Is there a bond in the 11nσg state of He₂³⁺?

An electron in ℝ³ has H = −½Δ − 2/r_A − 2/r_B in atomic units, with A and B fixed R apart. In ξ = (r_A+r_B)/R and η = (r_B−r_A)/R, the level that becomes 11n in the united atom, 11nσg, has axial angular momentum m = 0, no node in ξ and 10 nodes in η. With its energy E(R), does W = E + 4/R have a well, or dip under its limit at infinite R?

Bounds are rounded outwards (lower ones down, upper ones up), with the well's depth rounded down and distances after "good to" up. The percentage comes from the printed numbers.

At large R, 11nσg becomes the symmetric pair of n = 6 parabolic states with n₁ = 0, n₂ = 5, at −1/18. There W ≈ −1/18 + 2/R − 45/R² − 1035/R³ (uncertified), which repels at long range through the charges 2 and 1 of the fragments.

With E = −2p²/R², 2r_Ar_B(H−E) is the sum of X = −∂(ξ²−1)∂ + p²(ξ²−1) − 4Rξ on ξ > 1 and Y = −∂(1−η²)∂ + p²(1−η²) on |η| < 1. X's lowest eigenvalue α and Y's eleventh β grow with p and cancel at the level, so 11nσg lies above a trial energy exactly when α + β > 0 there. On Laguerre and Legendre series, X and Y are diagonal plus a sum of squares. Dropping the squares beyond a cut gives exact floors under α and β, and zeroing the coefficients beyond it gives ceilings.
An uncertified scan of the curve suggests three distances, and their energies the trial value W = −0.044, where p² = 2R + 0.022R²:
R = 60, p² ≈ 199.20: α ≥ −221 and β ≥ 222, so α + β ≥ 1.
R = 70, p² ≈ 247.80: α ≤ −257.6 and β ≤ 256.4, so α + β ≤ −1.2.
R = 80, p² ≈ 300.80: α ≥ −295 and β ≥ 296, so α + β ≥ 1.
So W is under −0.044 at 70 but above it at 60 and 80, and has a minimum between. Shorter cuts at N Laguerre and L Legendre terms of the right parity show how many that takes:
N | L | W(60) ≥ | W(70) ≤ | W(80) ≥ | well? | time
2 | 7 | −0.0644 | −0.0384 | −0.0983 | undecided | 4 ms
2 | 8 | −0.0499 | −0.0428 | −0.0651 | undecided | 4 ms
3 | 9 | −0.0435 | −0.0443 | −0.0455 | undecided | 4 ms
3 | 10 | −0.0429 | −0.0446 | −0.0439 | yes | 4 ms
3 | 11 | −0.0428 | −0.0446 | −0.0435 | yes | 4 ms

Closer triples narrow it. W(68) is at least 0.00012 under W(66) and 3.8×10⁻⁵ under W(70). W(68.4) is at least 1.0×10⁻⁶ under W(68.2) and 4.4×10⁻⁷ under W(68.6). W(68.44) is at least 8.3×10⁻⁹ under W(68.42) and 6.7×10⁻⁹ under W(68.46). So a minimum lies within 0.02 of 68.44, where W ≤ −0.04471.

Here are more enclosures along 11nσg. The kinetic energy T, and W's slope, which the virial theorem gives as −(W+T)/R from unrounded values, are uncertified.
R | E | W + 1/18 | T | slope
41 | [−0.1038, −0.1037] | [0.0493, 0.0495] | 0.172 | −0.0040
55 | [−0.1116, −0.1115] | [0.0166, 0.0168] | 0.0978 | −0.0011
68 | [−0.1036, −0.1035] | [0.0107, 0.0109] | 0.0459 | −1.7×10⁻⁵
86 | [−0.0891, −0.0890] | [0.0129, 0.0131] | 0.0326 | 0.00012
97.2 | [−0.0831, −0.0830] | [0.0136, 0.0138] | 0.0419 | −2×10⁻⁷
110 | [−0.0787, −0.0786] | [0.0132, 0.0134] | 0.0481 | −5.3×10⁻⁵
170 | [−0.0692, −0.0691] | [0.0098, 0.0100] | 0.0534 | −4.6×10⁻⁵

To cover the gaps between these points, note that the product RE falls as R grows, with slope −T. So a floor under E at R keeps W ≥ −0.047 inwards as far as (RE + 4)/(−0.047):
E(97.2) ≥ −0.0831 gives RW ≥ −4.07732, good to 87.
E(87) ≥ −0.0884 gives RW ≥ −3.6908, good to 78.6.
E(78.6) ≥ −0.0945 gives RW ≥ −3.4277, good to 73.
E(73) ≥ −0.0993 gives RW ≥ −3.2489, good to 69.2.
E(69.2) ≥ −0.1026 gives RW ≥ −3.09992, good to 66.
E(66) ≥ −0.1052 gives RW ≥ −2.9432, good to 62.7.
E(62.7) ≥ −0.1078 gives RW ≥ −2.75906, good to 58.8.
E(58.8) ≥ −0.1101 gives RW ≥ −2.47388, good to 52.7.
E(52.7) ≥ −0.112 gives RW ≥ −1.9024, good to 41.
E(41) ≥ −0.104 gives RW ≥ −0.264, good to 6.
E(6) ≥ −0.0665 gives RW ≥ 3.601, good to 0.
That is 11 steps. W ≥ −0.0452 takes 23 steps (60 ms). W ≥ −0.0448 takes 56 steps (0.1 s).

So the least W for R ≤ 97.2 is in [−0.0448, −0.04471], a gap of 3.2% of the depth 0.00280 that comes next. Leaving the well outwards costs at least 0.00280 hartree, as W(97.2) ≥ −0.04191. Its bottom is at least 0.010 above −1/18, so this well is only metastable.